Building the Kantorovich potential of five dipoles on 10 sites of a triangular lattice

A finite lattice model has five dipoles, at most one per site. Along two unit vectors at 60°, the sites are A (2,0), B (2,1), C (3,1), D (4,1), E (1,2), F (3,2), G (0,3), H (1,3), J (2,3), K (3,3):

   A
    B C D
   E   F
  G H J K

The dipolar pair energy 216/r³ is rounded to w = 216, 42, 27, 12, 8, 5, 5 at squared distances r² = 1, 3, 4, 7, 9, 12, 13. The mean occupations are ρ = A 0.2, B 0.4, C 0.8, D 0.6, E 0.4, F 0.8, G 0.2, H 0.4, J 0.6, K 0.6. A plan is a mixture of configurations (lists of occupied sites) with these means, and V is the least mean repulsion of any plan. No quantum state with these occupations has less.

The pair energies are
    B   C   D   E   F   G   H   J   K
A 216  42  12  42  12  12  12   8   5
B     216  27 216  42  27  42  27  12
C         216  42 216  12  27  42  27
D              12 216   5  12  27  42
E                  27 216 216  42  12
F                      12  42 216 216
G                         216  27   8
H                             216  27
J                                 216

Given any potential u on the sites, call a configuration's repulsion minus its sum of u its net energy. If c is the lowest of the 252 net energies, averaging gives V ≥ c + Σ u_i ρ_i. Start from the Hartree potential Σ_{j≠i} w_ij ρ_j, rounded: u = A 169, B 398, C 469, D 411, E 319, F 611, G 229, H 357, J 473, K 372. The lowest is BDFGJ, with c = 626 − 398 − 411 − 611 − 229 − 473 = −1496, so V ≥ −1496 + 2126.8 = 630.8.

If every lowest configuration has at most k dipoles in a set S, but ρ(S) > k, raising u on S by δ gains δ(ρ(S) − k), until a fuller configuration ties. Each step scans many sets for an S with a large gain. It lists the configurations that are lowest, then one that ties with them soonest and its present net energy.
1. S = C has ρ = 0.8 but gets none from BDFGJ. CDEJK has 1 there, at 678 − 469 − 411 − 319 − 473 − 372 = −1366, so δ = 130. Now u = (169, 398, 599, 411, 319, 611, 229, 357, 473, 372), c = −1496, V ≥ 734.8.
2. S = CDF has ρ = 2.2 but gets 2 from BDFGJ, CDEJK. CDEFJ has 3 there, at 1056 − 599 − 411 − 319 − 611 − 473 = −1357, so δ = 139. Now u = (169, 398, 738, 550, 319, 750, 229, 357, 473, 372), c = −1774, V ≥ 762.6.
3. S = FK has ρ = 1.4 but gets 1 from BDFGJ, CDEFJ, CDEJK. ACFHK has 2 there, at 626 − 169 − 738 − 750 − 357 − 372 = −1760, so δ = 14. Now u = (169, 398, 738, 550, 319, 764, 229, 357, 473, 386), c = −1788, V ≥ 768.2.
4. S = BCFJK has ρ = 3.2 but gets 3 from ACFHK, BDFGJ, CDEFJ, CDEJK. BCFHK has 4 there, at 867 − 398 − 738 − 764 − 357 − 386 = −1776, so δ = 12. Now u = (169, 410, 750, 550, 319, 776, 229, 357, 485, 398), c = −1824, V ≥ 770.6.

The lowest configurations can now be mixed into ρ, and such a plan attains the bound:
probability | configuration | repulsion | sum of u
0.2 | ACFHK | 42 + 12 + 12 + 5 + 216 + 27 + 27 + 42 + 216 + 27 = 626 | 2450
0.2 | BCFHK | 216 + 42 + 42 + 12 + 216 + 27 + 27 + 42 + 216 + 27 = 867 | 2691
0.2 | BDFGJ | 27 + 42 + 27 + 27 + 216 + 5 + 27 + 12 + 216 + 27 = 626 | 2450
0.2 | CDEFJ | 216 + 42 + 216 + 42 + 12 + 216 + 27 + 27 + 42 + 216 = 1056 | 2880
0.2 | CDEJK | 216 + 42 + 42 + 27 + 12 + 27 + 42 + 42 + 12 + 216 = 678 | 2502
Hence V = 0.2·626 + 0.2·867 + 0.2·626 + 0.2·1056 + 0.2·678 = 770.6, which is 292.6 below the mean field, Σ_{i<j} w_ij ρ_i ρ_j = 1063.2. Relative to that 292.6, the gap was 48% initially, 12% after step 1, 2.7% after step 2 and 0.82% after step 3.

A state with this density exceeds V by its mean net energy above c. The next configurations are BCDHK (7 above), BCFGJ (11 above), BDFHK (11 above), ACEFJ (14 above), ACFGJ (14 above) and ACDHK (22 above). So any state with this density, quantum or classical, whose repulsion is at most 771.3 has at least 90% of its probability on the five lowest ones.